A Jastrow factor for the transverse-field Ising model on the complete bipartite graph of 3 + 3 sites

Each site has a spin ½ with Pauli matrices X, Y, Z, and a string is a product of these. Enclose the lowest eigenvalue E₀ of
  (a) H = −Z₁Z₄ − Z₁Z₅ − Z₁Z₆ − Z₂Z₄ − Z₂Z₅ − Z₂Z₆ − Z₃Z₄ − Z₃Z₅ − Z₃Z₆ − X₁ − X₂ − X₃ − X₄ − X₅ − X₆
  (b) H = 3Z₁Z₄ + 2Z₁Z₅ + 2Z₁Z₆ + 2Z₂Z₄ + 3Z₂Z₅ + 3Z₂Z₆ + 3Z₃Z₄ + 2Z₃Z₅ + 2Z₃Z₆ − X₁ − 2X₂ − X₃ − 2X₄ − X₅ − X₆

Bounds are rounded outwards (lower ones down, upper ones up). Percentages come from the rounded numbers as printed.

(a) Call a bond broken if its ZZ term is positive, and let ψ be the product of a factor x for each broken bond. No off-diagonal element of H is positive, so the least value of Hψ/ψ is a lower bound (Barta). Flipping a spin multiplies ψ by x for each of its bonds that breaks, and by 1/x for each that heals. Divide the size of each ZZ coupling into shares for its first and second site. Then Hψ/ψ is a sum over sites of a field term, the coefficient of X times those factors, and a bond term, the shares of the broken bonds minus those of the others. Each site can be minimized separately. Take
bond | x | shares of its two sites
1–4 | 2/3 | 1/2, 1/2
1–5 | 2/3 | 1/2, 1/2
1–6 | 2/3 | 1/2, 1/2
2–4 | 2/3 | 1/2, 1/2
2–5 | 2/3 | 1/2, 1/2
2–6 | 2/3 | 1/2, 1/2
3–4 | 2/3 | 1/2, 1/2
3–5 | 2/3 | 1/2, 1/2
3–6 | 2/3 | 1/2, 1/2
Each line names a site's bonds, and gives its field term plus its bond term for every pattern, in binary order with 1 for broken (00, 01, 10, 11 for two bonds):
  sites 1 (1–4, 1–5, 1–6), 2 (2–4, 2–5, 2–6), 3 (3–4, 3–5, 3–6), 4 (1–4, 2–4, 3–4), 5 (1–5, 2–5, 3–5) and 6 (1–6, 2–6, 3–6), x = (2/3, 2/3, 2/3), shares (1/2, 1/2, 1/2): −8/27 − 3/2, −2/3 − 1/2, −2/3 − 1/2, −3/2 + 1/2, −2/3 − 1/2, −3/2 + 1/2, −3/2 + 1/2, −27/8 + 3/2; least −15/8
So E₀ ≥ −15/8 − 15/8 − 15/8 − 15/8 − 15/8 − 15/8 = −45/4 = −11.25.

For an upper bound, take these blocks side by side (unnormalized, with Z = 1 on ↑):
  |↑↓⟩ + |↓↑⟩ + 6|↓↓⟩ on sites 1 and 6, with ⟨X₁⟩ = ⟨X₆⟩ = 6/19, ⟨Z₁⟩ = ⟨Z₆⟩ = −18/19, ⟨Z₁Z₆⟩ = 17/19
  |↑↓⟩ + |↓↑⟩ + 6|↓↓⟩ on sites 2 and 5, with ⟨X₂⟩ = ⟨X₅⟩ = 6/19, ⟨Z₂⟩ = ⟨Z₅⟩ = −18/19, ⟨Z₂Z₅⟩ = 17/19
  |↑↓⟩ + |↓↑⟩ + 6|↓↓⟩ on sites 3 and 4, with ⟨X₃⟩ = ⟨X₄⟩ = 6/19, ⟨Z₃⟩ = ⟨Z₄⟩ = −18/19, ⟨Z₃Z₄⟩ = 17/19
A term's mean is the product of its parts' means in the blocks. This gives ⟨H⟩ = −(−18/19)·(−18/19) − (−18/19)·(−18/19) − 17/19 − (−18/19)·(−18/19) − 17/19 − (−18/19)·(−18/19) − 17/19 − (−18/19)·(−18/19) − (−18/19)·(−18/19) − 6/19 − 6/19 − 6/19 − 6/19 − 6/19 − 6/19 = −3597/361 ≤ −9.9639.

Hence −11.25 ≤ E₀ ≤ −9.9639, a gap of 13% of the trial energy's depth below the spectrum's mean (at 0). Numerically (uncertified) E₀ ≈ −10.0330, so the lower bound has 95% of the slack.

(b) Take
bond | x | shares of its two sites
1–4 | 3/5 | 3/4, 9/4
1–5 | 3/5 | 1, 1
1–6 | 3/5 | 1, 1
2–4 | 3/5 | 1, 1
2–5 | 3/5 | 9/4, 3/4
2–6 | 3/5 | 9/4, 3/4
3–4 | 3/5 | 3/4, 9/4
3–5 | 3/5 | 1, 1
3–6 | 3/5 | 1, 1
The site terms are
  sites 1 (1–4, 1–5, 1–6) and 3 (3–4, 3–5, 3–6), x = (3/5, 3/5, 3/5), shares (3/4, 1, 1): −27/125 − 11/4, −3/5 − 3/4, −3/5 − 3/4, −5/3 + 5/4, −3/5 − 5/4, −5/3 + 3/4, −5/3 + 3/4, −125/27 + 11/4; least −1483/500
  site 2 (2–4, 2–5, 2–6), x = (3/5, 3/5, 3/5), shares (1, 9/4, 9/4): −54/125 − 11/2, −6/5 − 1, −6/5 − 1, −10/3 + 7/2, −6/5 − 7/2, −10/3 + 1, −10/3 + 1, −250/27 + 11/2; least −1483/250
  site 4 (1–4, 2–4, 3–4), x = (3/5, 3/5, 3/5), shares (9/4, 1, 9/4): −54/125 − 11/2, −6/5 − 1, −6/5 − 7/2, −10/3 + 1, −6/5 − 1, −10/3 + 7/2, −10/3 + 1, −250/27 + 11/2; least −1483/250
  sites 5 (1–5, 2–5, 3–5) and 6 (1–6, 2–6, 3–6), x = (3/5, 3/5, 3/5), shares (1, 3/4, 1): −27/125 − 11/4, −3/5 − 3/4, −3/5 − 5/4, −5/3 + 3/4, −3/5 − 3/4, −5/3 + 5/4, −5/3 + 3/4, −125/27 + 11/4; least −1483/500
So E₀ ≥ −1483/500 − 1483/250 − 1483/500 − 1483/250 − 1483/500 − 1483/500 = −23.728.

For an upper bound, take these blocks side by side:
  |↑↑⟩ + 7|↑↓⟩ + |↓↓⟩ on sites 1 and 4, with ⟨X₁⟩ = ⟨X₄⟩ = 14/51, ⟨Z₁⟩ = 49/51, ⟨Z₄⟩ = −49/51, ⟨Z₁Z₄⟩ = −47/51
  |↑↑⟩ + 7|↑↓⟩ + |↓↓⟩ on sites 2 and 5, with ⟨X₂⟩ = ⟨X₅⟩ = 14/51, ⟨Z₂⟩ = 49/51, ⟨Z₅⟩ = −49/51, ⟨Z₂Z₅⟩ = −47/51
  |↑↓⟩ on sites 3 and 6, with ⟨X₃⟩ = ⟨X₆⟩ = 0, ⟨Z₃⟩ = 1, ⟨Z₆⟩ = ⟨Z₃Z₆⟩ = −1
This gives ⟨H⟩ = 3·(−47/51) + 2·(49/51)·(−49/51) + 2·(49/51)·(−1) + 2·(49/51)·(−49/51) + 3·(−47/51) + 3·(49/51)·(−1) + 3·(−49/51) + 2·(−49/51) + 2·(−1) − 14/51 − 2·(14/51) − 2·(14/51) − 14/51 ≤ −22.4767.

Hence −23.728 ≤ E₀ ≤ −22.4767, a gap of 5.6% of the trial energy's depth below the spectrum's mean (at 0). Numerically E₀ ≈ −22.7876, so the lower bound has 75% of the slack.